Bounds on the lowest ²Σu⁺ and ⁴Σu⁺ levels of BeHe₂⁵⁺ (line, R = 1 bohr)

Three electrons move in the continuum around fixed nuclei: He(1), Be and He(2) lie on a line in that order, with spacing R, where R = 1. In atomic units Ĥ = h₁ + h₂ + h₃ + 1/r₁₂ + 1/r₁₃ + 1/r₂₃, with h = −∇²/2 − 2/r_He(1) − 4/r_Be − 2/r_He(2). Energies omit the nuclear repulsion, 2·8/1 + 4/2 = 18. The point group is D∞h, of whose rotations about the z axis only multiples of 45° are used to sort the states. In each of the sectors ²Σu⁺ (transforming like z) and ⁴Σu⁺, the levels are E₀ ≤ E₁ ≤ …, with each multiplet counted once. Enclose E₀.

Bounds are rounded outwards (lower ones and ρ down, upper ones up). Percentage gaps come from the printed numbers.

The simplest bound unites the centres. With the hydrogen-like g_A = −∇²/2 − 8/r_A, h = (1/4)g_He(1) + (1/2)g_Be + (1/4)g_He(2), so dropping the repulsion and filling each g's shells gives at least −72 for doublets (1s² 2s) and −48 for quartets (1s 2s 2p). The states of h below −1.57 are counted by the eigenvalues above 1 of its Birman–Schwinger kernel. Expanding that in 1950 Sturmians, with a bound on the rest, shows that eigenvalue number 31 is at most 0.975, so there are only 30: 6×σg + 4×σu + 4×πu + 2×πg + 2×δg + δu + φu. Gaussian orbitals |i⟩ approximate those, and 2×σu + 2×πu + 3×σg + πg + δg more allow for correlation. Bounds on their residuals prove h ≥ Σ eᵢ|i⟩⟨i| − 1.57(1 − P), where P projects on all 43. These are the main ones used below, with their radius about the centre of charge, their mean inverse distance from each kind of centre (which shows where they sit) and their e:

orbital | √⟨r²⟩ | ⟨1/r_He(1)⟩ | ⟨1/r_Be⟩ | e
1σg | 0.437 | 1.02 | 3.98 | −12.024
1σu | 1.03 | 1.46 | 1.19 | −6.891
2σg | 1.17 | 1.43 | 1.33 | −6.036
1πu | 1.05 | 0.82 | 1.24 | −5.103
3σg | 1.4 | 0.82 | 0.93 | −3.875
1πg | 1.6 | 0.76 | 0.76 | −3.375
2σu | 1.9 | 0.73 | 0.79 | −3.169
1δg | 1.7 | 0.58 | 0.70 | −2.914
4σg | 2.3 | 0.59 | 0.70 | −2.771
3σu | 2.0 | 0.76 | 0.65 | −2.398
4σu | 3.3 | 0.42 | 0.45 | −1.813

Without repulsion a configuration has its bare energy, the sum of its e. Bazley's projection restores part of the repulsion: by Cauchy–Schwarz, 1/r₁₂ is at least the operator that is (Q r₁₂ Q)⁻¹ on a set Q of orbital pairs and 0 elsewhere. One use of it is to split Ĥ into pairs, as half the sum of hᵢ + hⱼ + 2/rᵢⱼ. Each term is then above −16.945 (³Σu⁺) as a triplet and −19.953 (¹Σg⁺) as a singlet. That gives (3/4)(−16.945 − 19.953) ≥ −27.674 for doublets, which have on average 3/2 pairs of each kind, and (3/2)(−16.945) ≥ −25.418 for quartets, whose three pairs are all triplets. With the three projected repulsions kept together, a state with an electron outside P is only known to lie above the other two electrons' bound plus that electron's −1.57. That is a ceiling on the bounds, at −21.908 − 1.57 = −23.478 for doublets and −17.907 − 1.57 = −19.477 for quartets. With all pairs in Q, the sectors with the lowest bounds are:

sector | lowest configuration | bare | configurations | E₀ ≥
²Σu⁺ | (1σg)² 1σu | −12.024 − 12.024 − 6.891 = −30.939 | 1454 | −26.771
²Σg⁺ | (1σg)² 2σg | −12.024 − 12.024 − 6.036 = −30.084 | 1536 | −26.043
²Πu | (1σg)² 1πu | −12.024 − 12.024 − 5.103 = −29.151 | 2267 | −25.020
²Πg | (1σg)² 1πg | −12.024 − 12.024 − 3.375 = −27.423 | 2115 | −23.929
²Δg | (1σg)² 1δg | −12.024 − 12.024 − 2.914 = −26.962 | 1712 | −23.615
⁴Σu⁺ | 1σg 1σu 2σg | −12.024 − 6.891 − 6.036 = −24.951 | 638 | −22.433
⁴Πg | 1σg 1σu 1πu | −12.024 − 6.891 − 5.103 = −24.018 | 1020 | −21.247
⁴Πu | 1σg 2σg 1πu | −12.024 − 6.036 − 5.103 = −23.163 | 1050 | −20.539
⁴Σg⁺ | 1σg 1σu 2σu | −12.024 − 6.891 − 3.169 = −22.084 | 627 | −19.929
⁴Δu | 1σg 1σu 1δg | −12.024 − 6.891 − 2.914 = −21.829 | 745 | −19.671

The next bare energies in ²Σu⁺ are (1σg)² 2σu at −27.217, (1σg)² 3σu at −26.446 and (1σg)² 4σu at −25.861. The next bare energies in ⁴Σu⁺ are 1σg 1σu 3σg at −22.790, 1σg 1σu 4σg at −21.686 and 1σg 2σg 2σu at −21.229. With Q limited to pairs of the lowest orbitals (20 s in all), the ceiling and the first two levels' bounds are:

orbitals | ²Σu⁺ ceiling | E₀ ≥ | E₁ ≥ | ⁴Σu⁺ ceiling | E₀ ≥ | E₁ ≥
2 | −23.799 | −27.252 | −25.399 | −19.631 | −24.045 | −21.884
3 | −23.723 | −27.155 | −25.323 | −19.558 | −22.627 | −21.864
5 | −23.715 | −27.147 | −25.315 | −19.558 | −22.627 | −21.864
8 | −23.700 | −27.125 | −25.300 | −19.557 | −22.624 | −20.759
12 | −23.679 | −27.055 | −24.508 | −19.527 | −22.558 | −20.521
18 | −23.671 | −27.041 | −24.113 | −19.524 | −22.548 | −20.485
30 | −23.659 | −27.017 | −24.086 | −19.516 | −22.531 | −20.475
36 | −23.649 | −26.992 | −24.068 | −19.511 | −22.515 | −20.440
43 | −23.478 | −26.771 | −23.861 | −19.477 | −22.433 | −20.395

For a normalized ψ of K symmetrized correlated Gaussians, λ = ⟨Ĥ⟩ is an upper bound and r = (Ĥ − λ)ψ is the residual. If λ < ρ ≤ E₁, then (Ĥ − E₀)(Ĥ − ρ) ≥ 0, which gives Temple's E₀ ≥ λ − ‖r‖²/(ρ − λ). Even with half its kinetic energy, h is certified to stay above −22. So with T the electrons' kinetic energy and any s > 0, Ĥ + c ≥ (T + s)/2 for c = 66 + s/2. Dividing the product by Ĥ + c discounts the residual's short wavelengths, and gives the weighted bound E₀ ≥ λ − μ(ρ + c)/(ρ − λ) for a certified μ ≥ 2⟨r|(T + s)⁻¹|r⟩. Both norms are rounded up far enough to cover the rounding of λ.

²Σu⁺ has ρ = −23.861, s = 20 and c = 76:

K | λ | ‖r‖² | μ | Temple's bound | weighted bound | seconds
4 | −26.270 | 87.6 | 0.379 | −62.7 | −34.473 | 0.2
8 | −26.434 | 64.1 | 0.186 | −51.4 | −30.204 | 0.5
16 | −26.523 | 47.0 | 0.0697 | −44.2 | −27.889 | 1.2
32 | −26.552 | 24.0 | 0.0215 | −35.48 | −26.969 | 3.4
64 | −26.5613 | 12.7 | 0.00484 | −31.27 | −26.6548 | 13
128 | −26.5631 | 6.76 | 0.00108 | −29.07 | −26.5840 | 47
256 | −26.56355 | 3.33 | 0.000189 | −27.80 | −26.56720 | 190

In the last row ρ − λ = 2.70255, so the weighted bound subtracts 0.000189·52.139/2.70255 ≤ 0.00365.

⁴Σu⁺ has ρ = −20.395, s = 20 and c = 76:

K | λ | ‖r‖² | μ | Temple's bound | weighted bound | seconds
4 | −22.158 | 68.4 | 0.300 | −61.0 | −31.620 | 0.2
8 | −22.320 | 44.9 | 0.118 | −45.7 | −25.729 | 0.4
16 | −22.379 | 28.7 | 0.0425 | −36.9 | −23.571 | 1.2
32 | −22.398 | 16.3 | 0.0122 | −30.54 | −22.737 | 3.5
64 | −22.4039 | 9.17 | 0.00263 | −26.97 | −22.4767 | 13
128 | −22.4049 | 4.31 | 0.000508 | −24.55 | −22.4190 | 52
256 | −22.40516 | 2.17 | 9.91×10⁻⁵ | −23.49 | −22.40791 | 200

In the last row ρ − λ = 2.01016, so the weighted bound subtracts 9.91×10⁻⁵·55.605/2.01016 ≤ 0.00275.

Here are the lower bounds together. In brackets is each one's gap to the best upper bound, relative to the ionization energy (the ion's ground energy, from a separate trial function, less this level's upper bound: −21.724 + 26.563 = 4.839 for ²Σu⁺) and the mean electron repulsion (2.458 for ⁴Σu⁺).

method | ²Σu⁺ | ⁴Σu⁺
united centres | −72 (939%) | −48 (1041%)
bare | −30.939 (90%) | −24.951 (104%)
pairs | −27.674 (23%) | −25.418 (123%)
Bazley, 43 orbitals | −26.771 (4.3%) | −22.433 (1.1%)
Temple | −27.80 (26%) | −23.49 (44%)
weighted | −26.56720 (0.075%) | −22.40791 (0.11%)
E₀ ∈ | [−26.56720, −26.56355] | [−22.40791, −22.40516]

⁴Σu⁺ − ²Σu⁺ is in [4.15564, 4.16204], and the first row whose bound on ⁴Σu⁺ proves that order is "bare". Adding 18 for the centres puts ²Σu⁺ above −8.568, at least 7.029 above separated ground-state Be²⁺ + He⁺ + He²⁺ (at most −(4 − 5/16)² − 2 ≤ −15.597, by a screened 1s² trial function). Adding 18 for the centres puts ⁴Σu⁺ above −4.408, at least 7.592 above separated ground-state Be³⁺ + He⁺ + He⁺ (−8 − 2 − 2 = −12). The lowest doublet is ²Σu⁺, as the same methods give ²Σg⁺ ≥ −26.043, ²Πu ≥ −25.020, ²Πg ≥ −23.929 and at least −23.615 in every other sector. The lowest quartet is ⁴Σu⁺, as the same methods give ⁴Πg ≥ −21.247, ⁴Πu ≥ −20.539, ⁴Σg⁺ ≥ −19.929 and at least −19.671 in every other sector. The last trial functions have these means, which are not bounds (Σ runs over the electrons or their pairs, and equivalent centres are averaged):

state | kinetic energy | r₁₂ | Σ1/rᵢⱼ | Σ1/r_He(1) | Σ1/r_Be
²Σu⁺ | 16.472 | 1.02 | 4.069 | 3.498 | 8.278
⁴Σu⁺ | 15.637 | 1.47 | 2.458 | 3.854 | 6.272